Local energies of the spin-(½, 1) Ising chain with single-ion anisotropy and a field along x

Each cell n ∈ ℤ has spins aₙ and bₙ of lengths ½ and 1 (ħ = 1), and

H = Σₙ [−aᶻₙbᶻₙ − bᶻₙaᶻₙ₊₁ − 0.25 (bᶻₙ)² − 0.5 (aˣₙ + bˣₙ)].

Bound the ground-state energy per cell, e, by Barta's inequality with Jastrow functions.

Bounds are rounded outwards (lower ones down, upper ones and ⟨H⟩ up), but values after ≈ are rounded to the nearest. Gaps come from the printed bounds.

No off-diagonal element in the z basis is positive. The ground state is then nonnegative, so for any ψ > 0, e is an average of the local energy Hψ/ψ per cell over configurations, and at least its minimum. For spins of length s and z component m, put ψ = φ Π √binomial(2s, s + m). A step from m to m ± 1 then contributes s ∓ m in place of a square root. A pattern lists the sites in the order a₁, b₁, a₂, … and repeats. In patterns, +, 0 and − are m = 1, 0 and −1.

For φ = 1 the local energy is −2 on ↑+, −0.75 on ↑0, 0 on ↑−, −1.375 on ↑+↑0 and −1 on ↑+↑−, and a search of all patterns finds nothing lower than −2.

For φ = Πₙ u^((bᶻₙ)²), lowering aᶻₙ multiplies φ by 1; lowering bᶻₙ, by u^(−2bᶻₙ + 1) (with the values before the move).

pattern | local energy | at u = 8/3
↑+ | −1.5 − 0.5u⁻¹ | −1.6875
↑0 | −0.25 − 0.5u | −1.5833
↑− | 0.5 − 0.5u⁻¹ | 0.3125
↑+↑0 | −0.875 − 0.25(u⁻¹ + u) | −1.6354

Each piece of the local energy depends on at most two consecutive spins, so a configuration is a path through overlapping words, and the lowest is a cycle. The table shows a few, including the lowest from a search of them all, the pattern ↑+, so e ≥ −1.6875.

For φ = Πₙ u^(2 (aᶻₙbᶻₙ + bᶻₙaᶻₙ₊₁)) v^((bᶻₙ)²), lowering aᶻₙ multiplies φ by u^(−2bᶻₙ₋₁ − 2bᶻₙ); lowering bᶻₙ, by u^(−2aᶻₙ − 2aᶻₙ₊₁) v^(−2bᶻₙ + 1).

pattern | local energy | at u = 3/2, v = 5/3
↑+ | −1.25 − 0.25u⁻⁴ − 0.5u⁻²v⁻¹ | −1.4327
↑0 | −0.25 − 0.25(u⁻²v + u²v) | −1.3727
↑− | 0.75 − 0.5u²v⁻¹ − 0.25u⁴ | −1.1906
↑+↑0 | −0.625 − 0.25(u⁻²v⁻¹ + u⁻²) − 0.125(u⁻²v + u²v) | −1.3641

With words of three spins, the search finds no cycle below the pattern ↑+, so e ≥ −2321/1620 ≈ −1.4327.

For φ = Πₙ u^(2 (aᶻₙbᶻₙ + bᶻₙaᶻₙ₊₁)) v^(2 aᶻₙaᶻₙ₊₁) w^((bᶻₙ)²) t^(bᶻₙbᶻₙ₊₁), lowering aᶻₙ multiplies φ by u^(−2bᶻₙ₋₁ − 2bᶻₙ) v^(−2aᶻₙ₋₁ − 2aᶻₙ₊₁); lowering bᶻₙ, by u^(−2aᶻₙ − 2aᶻₙ₊₁) w^(−2bᶻₙ + 1) t^(−bᶻₙ₋₁ − bᶻₙ₊₁).

pattern | local energy | at u = 13/9, v = 16/13, w = 15/11, t = 5/4
↑+ | −1.25 − 0.25u⁻⁴v⁻² − 0.5u⁻²w⁻¹t⁻² | −1.4004
↑0 | −0.25(u⁻²w + v⁻² + u²w) | −1.0397
↑− | 0.75 − 0.5u²w⁻¹t⁻² − 0.25u⁴v⁻² | −0.4581
↑+↑0 | −0.625 − 0.25(u⁻²v⁻² + u⁻²w⁻¹) − 0.125(u⁻²wt⁻² + u²wt²) | −1.3999
↑+↓+↑0 | −1/6 − (1/6)u⁻² − (1/12)(u⁻²wt⁻² + u²wt² + u⁴v²) − (1/3)w⁻¹t⁻¹ | −1.3969

With words of five spins, the search finds no cycle below the pattern ↑+, so e ≥ −1.4004.

A matrix-product state of bond dimension 8 gives e ≤ −1.38163. Each row below optimizes one factor for every product of z components of its type and of even degree. Distances count places in the order above. The factors printed above were simplified, so a row of the same type can do better. A gap is the distance to −1.38163 as a fraction of that bound's depth below the infinite-temperature energy of −1/6.

products | factors | e ≥ | gap | some lowest patterns | ⟨H⟩ in ψ | time
one site | 1 | −1.676 | 24% | ↑+, ↓0 | −0.784 | 0.01 s
pairs, distance ≤ 1 | 3 | −1.419 | 3.1% | ↑+, ↑−, ↓0 | −1.258 | 0.01 s
pairs, distance ≤ 2 | 5 | −1.4001 | 1.5% | ↑+, ↑+↑0, ↑+↓+↑0 | −1.310 | 0.02 s
pairs, distance ≤ 3 | 7 | −1.398 | 1.3% | ↑+, ↓−, ↑+↑0 | −1.326 | 0.04 s
pairs, distance ≤ 4 | 9 | −1.396 | 1.2% | ↑+, ↓−, ↑+↑0 | −1.330 | 0.1 s
pairs, distance ≤ 5 | 11 | −1.396 | 1.2% | ↑+, ↓−, ↑+↑+↑0 | not computed | 0.6 s
degree ≤ 4, distance ≤ 2 | 9 | −1.3877 | 0.50% | ↑+, ↑0, ↓− | −1.328 | 0.06 s
degree ≤ 4, distance ≤ 3 | 19 | −1.3847 | 0.25% | ↑+, ↑0, ↑− | −1.356 | 0.2 s

So local energies and that state give −1.3847 ≤ e ≤ −1.38163. The lower bound comes from the optimized factors of the row “degree ≤ 4, distance ≤ 3”, by a separate certificate that is not printed. For comparison, locally translation-invariant density matrices on five spins give e ≥ −1.38222 (0.2 s), a gap of 0.00059, which is 5.2 times narrower than the 0.00307 of local energies. Altogether, with those density matrices, −1.38222 ≤ e ≤ −1.38163.